A strict-correlation bound on the ground state of four electrons hopping on 8 sites in a row

A finite lattice model has four spin-polarized electrons, at most one per site. The sites are at A 0, B 1, C 2, D 3, E 4, F 5, G 6, H 7. The softened Coulomb pair energy 120/(r + 2) is rounded to w = 40, 30, 24, 20, 17, 15, 13 at distances r = 1, 2, 3, 4, 5, 6, 7. An attraction −w to each of A and C (−60 on the site itself) gives the rounded site energies v = A −90, B −80, C −90, D −64, E −50, F −41, G −35, H −30. With n_i counting the particles on site i, the Hamiltonian is Ĥ = T + Σ v_i n_i + W, where W is the total repulsion and T hops with amplitude −t = −10 along the bonds AB, BC, CD, DE, EF, FG, GH. E₀ is its lowest eigenvalue.

Bounds are rounded outwards (lower ones down, upper ones up). Gaps come from the printed numbers.

The pair energies are
   B  C  D  E  F  G  H
A 40 30 24 20 17 15 13
B    40 30 24 20 17 15
C       40 30 24 20 17
D          40 30 24 20
E             40 30 24
F                40 30
G                   40

Upper bounds. Without hopping, the best configuration (list of occupied sites) is ABCH, with repulsion 40 + 30 + 13 + 40 + 15 + 17 = 155 and site energy −290, so E₀ ≤ −135. A trial vector from diagonalizing 70 states gives E₀ ≤ −160.452, with ⟨n⟩ = A 0.96, B 0.42, C 0.72, D 0.50, E 0.35, F 0.17, G 0.44, H 0.45 (rounding makes them total 4.01). Gaps are relative to the 25.452 that hopping gains.

Lower bounds. For any potential u, Ĥ = (T + Σ (v_i + u_i) n_i) + (W − Σ u_i n_i). The first part describes free fermions, and is at least the sum of its lowest filled levels, which are rounded down here. The second is classical, and is at least its minimum over the 70 configurations.
1. Take u = 0. The filled levels sum to −101.110 − 91.754 − 72.353 − 65.868 = −331.085. The classical minimum is 131, at ACFH. So E₀ ≥ −200.085 (gap 156%).
2. Take u = −v, which leaves bare hopping. The filled levels sum to −18.794 − 15.321 − 10.000 − 3.473 = −47.588. The classical minimum is 155 − 290 = −135, at ABCH. So E₀ ≥ −182.588 (gap 87%).
3. Take the mean field of the trial occupations, Σ_{j≠i} w_ij ⟨n_j⟩, rounded and shifted: u = (1, 36, 25, 31, 30, 30, 11, 0). The filled levels sum to −91.313 − 70.877 − 40.931 − 39.043 = −242.164. The classical minimum is 145 − 97 = 48, at BDFH. So E₀ ≥ −194.164 (gap 132%).
4. Maximize over u, which is Kohn–Sham theory with the strictly correlated functional, and round: u = (25, 40, 43, 33, 24, 21, 10, 0). The filled levels sum to −69.167 − 55.609 − 41.976 − 37.887 = −204.639. The classical minimum is 171 − 129 = 42, at ABCF (tied with ABDF, ABDG, ACDG, ACEH, ACFH and BCFH). So E₀ ≥ −162.639 (gap 8.6%).

Before u is rounded, mixtures of the free ground states and of the classical minima share one density, A 0.95, B 0.45, C 0.70, D 0.46, E 0.38, F 0.20, G 0.42, H 0.44 (uncertified). The determinant of the filled levels is itself a trial state, with energy at most −159.9. The gap of 2.187 has two sources: the trial vector lies 0.350 above step 4's sum of levels and 1.837 above its classical minimum. Eight of the vector's likeliest configurations are
configuration | repulsion W | Σu | W − Σu above its minimum | probability
ACDG | 30 + 24 + 15 + 40 + 20 + 24 = 153 | 111 | 0 | 0.127
ACDH | 30 + 24 + 13 + 40 + 17 + 20 = 144 | 101 | 1 | 0.121
ACEH | 30 + 20 + 13 + 30 + 17 + 24 = 134 | 92 | 0 | 0.119
ACEG | 30 + 20 + 15 + 30 + 20 + 30 = 145 | 102 | 1 | 0.100
ABDG | 40 + 24 + 15 + 30 + 17 + 24 = 150 | 108 | 0 | 0.082
ABDH | 40 + 24 + 13 + 30 + 15 + 20 = 142 | 98 | 2 | 0.070
ABCG | 40 + 30 + 15 + 40 + 17 + 20 = 162 | 118 | 2 | 0.053
ABCH | 40 + 30 + 13 + 40 + 15 + 17 = 155 | 108 | 5 | 0.038

Changing the hopping, with u optimized anew and each gap relative to that hopping's gain:
t | E₀ ≥, with u = 0 | E₀ ≥, best u | E₀ ≤ | gap
1 | −193.1 | −135.52134 | −135.52017 | 0.22%
2 | −193.3 | −136.7688 | −136.7526 | 0.92%
8 | −197.6 | −154.77 | −152.84 | 11%
10 | −200.1 | −162.639 | −160.452 | 8.6%
20 | −225.5 | −204.87 | −202.05 | 4.2%
80 | −496.1 | −480.77 | −476.59 | 1.2%